Density-matrix bounds for borirene (C₂H₃B) as the C1–C2 bond stretches, (8e, 9o)

The model geometry is planar C2v, with these bond lengths in Å: C1–C2 1.35; each B–C 1.48; C1–H1, C2–H2 1.09; B–H3 1.19. Angle: H1–C1–B 158°. From there C1–C2 is set to r = 1.2, 1.35, 1.5, 1.6, 1.8, 1.9 and 2.1 Å, with the other exactly given coordinates fixed. At each point H is the Coulomb Hamiltonian of 8 electrons in the 9 natural orbitals of a ¹A₁ CASSCF/cc-pVDZ solution, with 6 inner orbitals (4 a₁, 2 b₂) kept full. This finite model is defined by its integrals in double precision, and its lower bounds say nothing about the continuum.

Orbitals at 1.35 Å (C2v labels; main atomic weights):
1 (a₁): σ(C–C, C–H); H1/H2 1s 35%, C 2p 33%, C 2s 31%
2 (b₂): σ(C–H); H1/H2 1s 45%, C 2p 35%
3 (a₁): σ(C1–C2); C 2p 88%
4 (b₁): π(C–C, B–C); C 2p 81%, B 2p 18%
5 (a₂): π*(C1–C2); C 2p 99%
6 (b₂): σ*(C–C, C–H); C 2p 40%, C 2s 39%
7 (a₁): σ*(C–H); H1/H2 1s 55%, C 2p 20%
8 (b₂): σ*(C–C, C–H); C 2p 55%, H1/H2 1s 36%
9 (b₁): π*(B–C); B 2p 55%, C 2p 11%, non-valence 34%

E(r) is H's lowest singlet eigenvalue, in millihartree (mEh) from −102.109 hartree. The correlation energy will mean its depth below the restricted Hartree–Fock solution of H that is reached from Φ, the closed-shell determinant of these orbitals with most weight in that state. How do the lower bounds hold up along this path, and do MP2 or coupled cluster fall below them?

Energy bounds are rounded outwards (lower ones down, upper ones up), and MP2, CCSD and CCSD(T) energies towards E. The bounds' gaps, and the percentages that follow, come from the printed numbers.

⟨H⟩ is linear in the one- and two-electron density matrices (the moments), so its minimum under conditions that every state obeys is a lower bound, here certified in interval arithmetic. The minimizing moments are called the optimum. With annihilators a, occupations n = a†a and their total N, ⟨B†B⟩ ≥ 0 for any linear combination B of monomials aa (D), a†a† (Q) or a†a (G). For aaa (T1) or a†aa (T2), the three-electron terms cancel in ⟨B†B + BB†⟩ ≥ 0. The moments are spin-invariant, and obey the sum rules ⟨X(N − 8)⟩ = ⟨XS_z⟩ = 0 for X = 1 or a†a.

Full CI gives the trial state Ψ (¹A₁), which is numerically exact, so the gaps below are the lower bounds' own slack.
r | natural occupations | weight of Φ | correlation energy | E ≤
1.2 Å | 1.98 1.98 1.98 1.96 0.03 0.02 0.02 0.01 0.01 | 0.95 | 87.7 | −57.205
1.35 Å | 1.98 1.98 1.98 1.95 0.05 0.03 0.02 0.02 0.01 | 0.94 | 95.8 | −95.929
1.5 Å | 1.98 1.98 1.97 1.93 0.06 0.04 0.02 0.02 0.01 | 0.93 | 106 | −85.325
1.6 Å | 1.98 1.98 1.95 1.92 0.07 0.05 0.02 0.02 0.01 | 0.92 | 113 | −66.474
1.8 Å | 1.98 1.98 1.92 1.89 0.11 0.08 0.02 0.02 0.01 | 0.89 | 131 | −21.168
1.9 Å | 1.98 1.98 1.89 1.87 0.13 0.11 0.02 0.02 0.01 | 0.86 | 142 | 0.619
2.1 Å | 1.98 1.98 1.81 1.79 0.21 0.18 0.02 0.02 0.01 | 0.80 | 168 | 37.007

Lower bounds, with each gap as a share of the correlation energy:
r | DQ | DQG | DQG+T1 | DQG+T1+T2
1.2 Å | −581 (597%) | −72.22 (17%) | −61.78 (5.2%) | −57.484 (0.32%)
1.35 Å | −852 (789%) | −111.73 (16%) | −100.83 (5.1%) | −96.291 (0.38%)
1.5 Å | −1153 (1007%) | −101.85 (16%) | −90.84 (5.2%) | −85.833 (0.48%)
1.6 Å | −1349 (1135%) | −83.45 (15%) | −72.60 (5.4%) | −67.127 (0.58%)
1.8 Å | −1653 (1246%) | −39.54 (14%) | −29.05 (6.0%) | −22.208 (0.79%)
1.9 Å | −1770 (1247%) | −18.84 (14%) | −8.34 (6.3%) | −0.656 (0.90%)
2.1 Å | −1955 (1186%) | 14.8 (13%) | 25.96 (6.6%) | 35.178 (1.1%)
mean seconds | 0.1 | 0.2 | 0.6 | 4.1

Next is the DQG optimum, uncertified. An eigenvalue is the least value of a condition's mean square over B with coefficients of norm 1 (– if above −10⁻⁵).
r | DQG gap | largest difference from Ψ's occupations | T1 eigenvalue | T2 eigenvalue | gap closed by T1
1.2 Å | 15.015 | 0.0082 | −0.0074 | −0.013 | 70%
1.35 Å | 15.801 | 0.012 | −0.0081 | −0.013 | 69%
1.5 Å | 16.525 | 0.015 | −0.0086 | −0.015 | 67%
1.6 Å | 16.976 | 0.016 | −0.0088 | −0.016 | 64%
1.8 Å | 18.372 | 0.019 | −0.0096 | −0.018 | 57%
1.9 Å | 19.459 | 0.021 | −0.011 | −0.019 | 54%
2.1 Å | 22.207 | 0.028 | −0.017 | −0.024 | 50%

At 1.35 Å, Ψ has the leading weights |222200000⟩ 0.944, |222020000⟩ 0.014, |221111000⟩ 0.0063 (digits are occupations of that point's natural orbitals, in order). The DQG optimum violates T1, for example on orbitals 4 [π(C–C, B–C)], 5 [π*(C1–C2)] and 9 [π*(B–C)]. Take B₁ = a₉↓a₉↑a₅↑ and B₂ = a₅↑a₄↓a₄↑ (braces are anticommutators).
rounded mean of | Ψ | DQG
{B₁†, B₁} = n₅↑n₉↑n₉↓ + (1−n₅↑)(1−n₉↑)(1−n₉↓) = 1 − n₅↑ − n₉↑ − n₉↓ + n₅↑n₉↑ + n₅↑n₉↓ + n₉↑n₉↓ | 0.9713 | 0.9713
{B₂†, B₂} = n₄↑n₄↓n₅↑ + (1−n₄↑)(1−n₄↓)(1−n₅↑) | 0.0041 | 0.0011
{B₁†, B₂} = [n₅↑ + (1−n₅↑)]a†₉↑a†₉↓a₄↓a₄↑ = a†₉↑a†₉↓a₄↓a₄↑ | −0.0522 | −0.0632
In the last column the cross term's size exceeds the Cauchy–Schwarz limit √(0.9713×0.0011) = 0.0327. For B = B₁ + 10B₂, ⟨B†B + BB†⟩ = 0.9713 + 100×0.0011 − 20×0.0632 = −0.1827, against 0.3373 in Ψ. Alone, this 2×2 block gives E ≥ −111.59, closing 0.9% of the gap.

That optimum also violates T2, for example on orbitals 4 [π(C–C, B–C)], 6 [σ*(C–C, C–H)] and 9 [π*(B–C)]. Take B₁ = a†₆↓a₉↑a₄↓ and B₂ = a†₆↑a₉↑a₄↑.
rounded mean of | Ψ | DQG
{B₁†, B₁} = n₄↓(1−n₆↓)n₉↑ + (1−n₄↓)n₆↓(1−n₉↑) = n₆↓ − n₄↓n₆↓ + n₄↓n₉↑ − n₆↓n₉↑ | 0.0036 | 0.0001
{B₂†, B₂} = n₄↑(1−n₆↑)n₉↑ + (1−n₄↑)n₆↑(1−n₉↑) | 0.0030 | −0.0007
{B₁†, B₂} = −[n₉↑ + (1−n₉↑)]a†₄↓a†₆↑a₆↓a₄↑ = −a†₄↓a†₆↑a₆↓a₄↑ | −0.0012 | −0.0020
The last column's −0.0007 for B₂ is already impossible, and the cross term makes it worse. For B = B₁ + B₂, ⟨B†B + BB†⟩ = 0.0001 − 0.0007 − 2×0.0020 = −0.0046, against 0.0042 in Ψ. Alone, this 2×2 block gives E ≥ −111.62, closing 0.7% of the gap.

At 2.1 Å, where the DQG gap is largest in mEh, Ψ has the leading weights |222200000⟩ 0.797, |222020000⟩ 0.060, |221111000⟩ 0.049. The DQG optimum violates T2, for example on orbitals 3 [π(C–C, B–C)], 4 [mixed], 5 [σ*(C1–C2)] and 6 [π*(C1–C2)]. Take B₁ = a†₄↓a₄↑a₃↑ and B₂ = a†₆↓a₅↑a₄↑.
rounded mean of | Ψ | DQG
{B₁†, B₁} = n₃↑n₄↑(1−n₄↓) + (1−n₃↑)(1−n₄↑)n₄↓ = n₄↓ + n₃↑n₄↑ − n₃↑n₄↓ − n₄↑n₄↓ | 0.007 | 0.007
{B₂†, B₂} = n₄↑n₅↑(1−n₆↓) + (1−n₄↑)(1−n₅↑)n₆↓ | 0.004 | −0.002
{B₁†, B₂} = −[n₄↑ + (1−n₄↑)]a†₃↑a†₆↓a₅↑a₄↓ = −a†₃↑a†₆↓a₅↑a₄↓ | −0.002 | −0.009
The last column's −0.002 for B₂ is already impossible, and the cross term makes it worse. For B = B₁ + B₂, ⟨B†B + BB†⟩ = 0.007 − 0.002 − 2×0.009 = −0.013, against 0.007 in Ψ. Alone, this 2×2 block gives E ≥ 15.0, closing 0.9% of the gap.

That optimum also violates T1, for example on orbitals 3 [π(C–C, B–C)], 4 [mixed] and 5 [σ*(C1–C2)]. Take B₁ = a₅↑a₄↑a₃↓ and B₂ = a₅↓a₄↑a₃↑.
rounded mean of | Ψ | DQG
{B₁†, B₁} = n₃↓n₄↑n₅↑ + (1−n₃↓)(1−n₄↑)(1−n₅↑) = 1 − n₃↓ − n₄↑ − n₅↑ + n₃↓n₄↑ + n₃↓n₅↑ + n₄↑n₅↑ | 0.016 | 0.011
{B₂†, B₂} = n₃↑n₄↑n₅↓ + (1−n₃↑)(1−n₄↑)(1−n₅↓) | 0.007 | 0.002
{B₁†, B₂} = [n₄↑ + (1−n₄↑)]a†₃↓a†₅↑a₅↓a₃↑ = a†₃↓a†₅↑a₅↓a₃↑ | 0.007 | 0.013
In the last column the cross term's size exceeds the Cauchy–Schwarz limit √(0.011×0.002) = 0.005. For B = B₁ − B₂, ⟨B†B + BB†⟩ = 0.011 + 0.002 − 2×0.013 = −0.013, against 0.009 in Ψ. Alone, this 2×2 block gains next to nothing.

MP2, CCSD (iterated from the CISD amplitudes) and CCSD(T) are floating-point values for the same H, on the restricted Hartree–Fock solution that Φ relaxes to.
r | HOMO–LUMO gap (hartree) | MP2 | CCSD | CCSD(T)
1.2 Å | 0.83 | −38.3 | −56.48 | −56.99
1.35 Å | 0.71 | −75.5 | −94.76 | −95.59
1.5 Å | 0.62 | −63.1 | −83.42 | −84.78
1.6 Å | 0.57 | −42.8 | −63.9 | −65.72
1.8 Å | 0.49 | 5.1 | −16.9 | −19.85
1.9 Å | 0.46 | 28.1 | 6.0 | 2.30
2.1 Å | 0.41 | 66.8 | 44.4 | 39.2
All the values shown lie above the upper bounds, and so above E.

One point's lower bound and another's upper bound enclose E(2.1 Å) − E(1.35 Å), which the trial energies put at 132.936.
conditions | at least | at most | width over that
DQG | 14.8 − (−95.929) = 110.729 | 37.007 − (−111.73) = 148.737 | 29%
DQG+T1 | 25.96 − (−95.929) = 121.889 | 37.007 − (−100.83) = 137.837 | 12%
DQG+T1+T2 | 35.178 − (−95.929) = 131.107 | 37.007 − (−96.291) = 133.298 | 1.6%
DQG+T1 proves that 1.35 Å is the lowest of these points in this orbital space, whereas DQG cannot rule out 1.5 Å.